A lower bound on the ¹D energy of Mn²¹⁺ from three moments of the distance between electrons

In Mn²¹⁺, N = 4 electrons move around a fixed nucleus of charge Z = 25. In atomic units their nonrelativistic Hamiltonian is H = Σ h_i + Σ 1/r_ij, with h = −½∇² − Z/r and the second sum over the 6 pairs. We bound E, the lowest energy with total spin S = 0, orbital angular momentum L = 2 and even parity, in the continuum and not just in a basis set. H conserves those and the z components of S and L, so we fix them all. States and levels of H always mean those of this sector. Working is shown rounded, but the final bounds have been verified in interval arithmetic from the exact integrals. Bounds on E are rounded outwards, and the windows between them come from the printed numbers. Some other working uses unrounded values, so its last digits may not match, and a number printed as zero may only be small.

Shells and pairs
The levels of h are −Z²/2n², which is −312.5 for the K shell (1s) and −78.125 for the L shell (2s and 2p). Call everything orthogonal to them external, or X. There h ≥ −Z²/18 = −34.72. The lowest occupation of the shells is K²L², with a one-electron energy of −(5/4)Z² = −781.25. Its only ¹D term comes from the configuration 1s² 2p².

The mean of any function of r₁₂ in a pair state is a combination of the direct and exchange radial integrals F^k and G^k of its k-th Legendre component. For Z = 1 these are:
integral | r₁₂ | 1/r₁₂ | 1/r₁₂²
F⁰(1s,1s) | 35/16 | 5/8 | 2/3
F⁰(1s,2s) | 1007/162 | 17/81 | 0.09007
G⁰(1s,2s) | −896/19683 | 16/729 | 512/10935
F⁰(1s,2p) | 2549/486 | 59/243 | 0.08833
G¹(1s,2p) | −896/2187 | 112/2187 | 256/3645
F⁰(2p,2p) | 1815/256 | 93/512 | 11/210
F²(2p,2p) | −165/256 | 45/512 | 2/21

They scale as 1/Z, Z and Z². Here are the pair states at Z = 25, with the mean number of pairs that the ¹D term has in each.
pair | number | integrals | ⟨r₁₂⟩ | ⟨1/r₁₂⟩ | ⟨1/r₁₂²⟩
1s² ¹S | 1 | F⁰ | 0.08750 | 15.62 | 416.7
1s2s ¹S | 0 | F⁰ + G⁰ | 0.2468 | 5.796 | 85.56
1s2s ³S | 0 | F⁰ − G⁰ | 0.2505 | 4.698 | 27.03
1s2p ¹P° | 1 | F⁰ + (1/3)G¹ | 0.2043 | 6.497 | 69.84
1s2p ³P° | 3 | F⁰ − (1/3)G¹ | 0.2153 | 5.643 | 40.57
2p² ¹D | 1 | F⁰ + (1/25)F² | 0.2826 | 4.629 | 35.12

The upper bound
Summed over the pairs, the repulsion is 15.62 + 6.497 + 3·5.643 + 4.629 = 43.68, so the hydrogenic state has the energy −737.57. With Z − q in place of Z in its orbitals, it has −(5/4)(Z² − q²) + 1.747(Z − q). That is least at q = 0.699, and gives E ≤ −738.18. Hydrogenic orbitals with the separate charges 24.6 for 1s and 23 for 2p give E ≤ −738.71.

A first lower bound
Bazley's inequality says that 1/r₁₂ ≥ Π(Π r₁₂ Π)⁻¹Π for any projector Π on pair states. For each pair we may choose Π according to where the other electrons are, since that commutes with everything that acts on the pair. Take Π to project on the KK, KL or LL pair states, whichever makes the number of K electrons 2. The resulting Hamiltonian conserves the occupation of the shells. With two K electrons, each pair within the K and L shells keeps a repulsion of 1/⟨r₁₂⟩. All other pairs keep nothing.

In K²L² the repulsion kept is 11.43 + 4.894 + 3·4.646 + 3.539 = 33.80, which gives an energy of −747.45. In K²LX, the K and L electrons must have spin 1/2. Of such terms, 1s² 2s ²S keeps the least repulsion, 11.43 + (1/2)·4.052 + (3/2)·3.993 = 19.44. In the same way, each other occupation that occurs in the sector has a floor under its energy.
occupation | one-electron energy ≥ | lowest term | repulsion kept | floor
K²LX | −737.85 | 1s² 2s ²S | 19.44 | −718.40
K²X² | −694.44 | 1s² ¹S | 11.43 | −683.02
KL³ | −546.88 | – | 0 | −546.88
KL²X | −503.47 | – | 0 | −503.47
KLX² | −460.07 | – | 0 | −460.07
L⁴ | −312.50 | – | 0 | −312.50
L³X | −269.10 | – | 0 | −269.10
L²X² | −225.69 | – | 0 | −225.69
Of the remaining occupations that symmetry doesn't rule out, KX³ has the lowest floor, −416.67.
Every floor is higher, so E ≥ −747.46.

Spending the spare energy
The other occupations have energy to spare, and we can trade it for more repulsion in the lowest one. Write V = 1/r₁₂, W = Π(Π r₁₂ Π)⁻¹Π and Q = 1 − Π. Bazley's inequality loses Δ = ΠVΠ − W. For any operator Y, expanding (1 − r₁₂Y)†V(1 − r₁₂Y) ≥ 0 gives V ≥ Y + Y† − Y†r₁₂Y. With Y = (1 − τ)W + τVΠ, that is V ≥ ΠVΠ − (1 − τ)²Δ + τ(QVΠ + ΠVQ). The last term takes the pair out of Π, and we remove it by completing a square with any κ > 0:
V ≥ ΠVΠ − (1 − τ)²Δ − τ²σ²/κ − κQ, where σ² = ΠV²Π − (ΠVΠ)².
The best τ is Δκ/(Δκ + σ²), which recovers τΔ. In return, a pair that is outside Π now attracts with strength κ. We use this only where the other electrons' shells are those of K²L² less a pair in Π, with its own κ and τ for KK, KL and LL pairs, and keep Bazley's inequality elsewhere.

For example, 1s2p ³P° has Δ = 5.643 − 1/0.2153 = 0.998 and σ² = 40.57 − 5.643² = 8.73. For small κ a class of pairs recovers about κΔ²/σ². Summed over the pairs:
pairs | Δ | σ² | Δ²/σ²
KK | 4.20 | 173 | 0.10
KL | 4.60 | 53.8 | 0.39
LL | 1.09 | 13.7 | 0.087

Each other occupation pays for every pair whose removal leaves the same shells as removing a pair from K²L². Its spare energy, the height of its floor above −747.45, has to cover both that payment and the gain in the bound.
occupation | spare energy | payment
K²LX | 29.05 | 2κ_KL + κ_LL
K²X² | 64.44 | κ_LL
KL³ | 200.6 | 3κ_KK + 3κ_KL
KL²X | 244.0 | κ_KK + 2κ_KL
KLX² | 287.4 | κ_KL
L⁴ | 435.0 | 6κ_KK
L³X | 478.4 | 3κ_KK
L²X² | 521.8 | κ_KK

The occupation with the least to spare for each payment is K²LX. A unit of its spare energy buys at first 0.39/2 = 0.20 from KL pairs or 0.087 from LL pairs. It pays nothing for KK pairs, so only the other occupations limit κ_KK. We optimize the prices in several forms, to two digits, and note which occupation has the least left over.
form | κ_KK | κ_KL | κ_LL | least left over | gain
all equal | 8.6 | 8.6 | 8.6 | K²LX | 3.11
only KK pairs | 66 | 0 | 0 | KL³ | 2.58
only KK and KL pairs | 53 | 12 | 0 | K²LX | 4.69
only KK and LL pairs | 65 | 0 | 25 | K²LX | 3.30
all free | 55 | 9.9 | 4.4 | K²LX | 4.79

The proof
KK pairs: σ²/κ is 173/55 = 3.14, so take τ = 0.57 ≈ 4.20/(4.20 + 3.14). The loss is 0.43²·4.20 + 0.57²·3.14 = 1.80.
KL pairs: σ²/κ is 53.8/9.9 = 5.44, so take τ = 0.46 ≈ 4.60/(4.60 + 5.44). The loss is 0.54²·4.60 + 0.46²·5.44 = 2.49.
LL pairs: σ²/κ is 13.7/4.4 = 3.11, so take τ = 0.26 ≈ 1.09/(1.09 + 3.11). The loss is 0.74²·1.09 + 0.26²·3.11 = 0.807.
So K²L² keeps a repulsion of 43.68 − 5.09 = 38.59, for an energy of −742.66. After paying, the lowest other floors are −718.40 − 2·9.9 − 4.4 = −742.60 for K²LX, −546.88 − 3·55 − 3·9.9 = −741.58 for KL³ and −683.02 − 4.4 = −687.42 for K²X².

Result
−742.67 ≤ E ≤ −738.71. The window of 3.96 is 9.1% of the hydrogenic state's repulsion, where Bazley's inequality alone left 8.75. For comparison, we try the hydrogenic states of four other terms, each at its best q. Only 1s² 2s² with 1s² 2p² ¹S comes out below our window. It has a repulsion of 1.559Z, so with q = 0.624 its energy is at most −742.75. That proves that the lowest ¹D state lies at least 0.08 above the lowest ¹S state.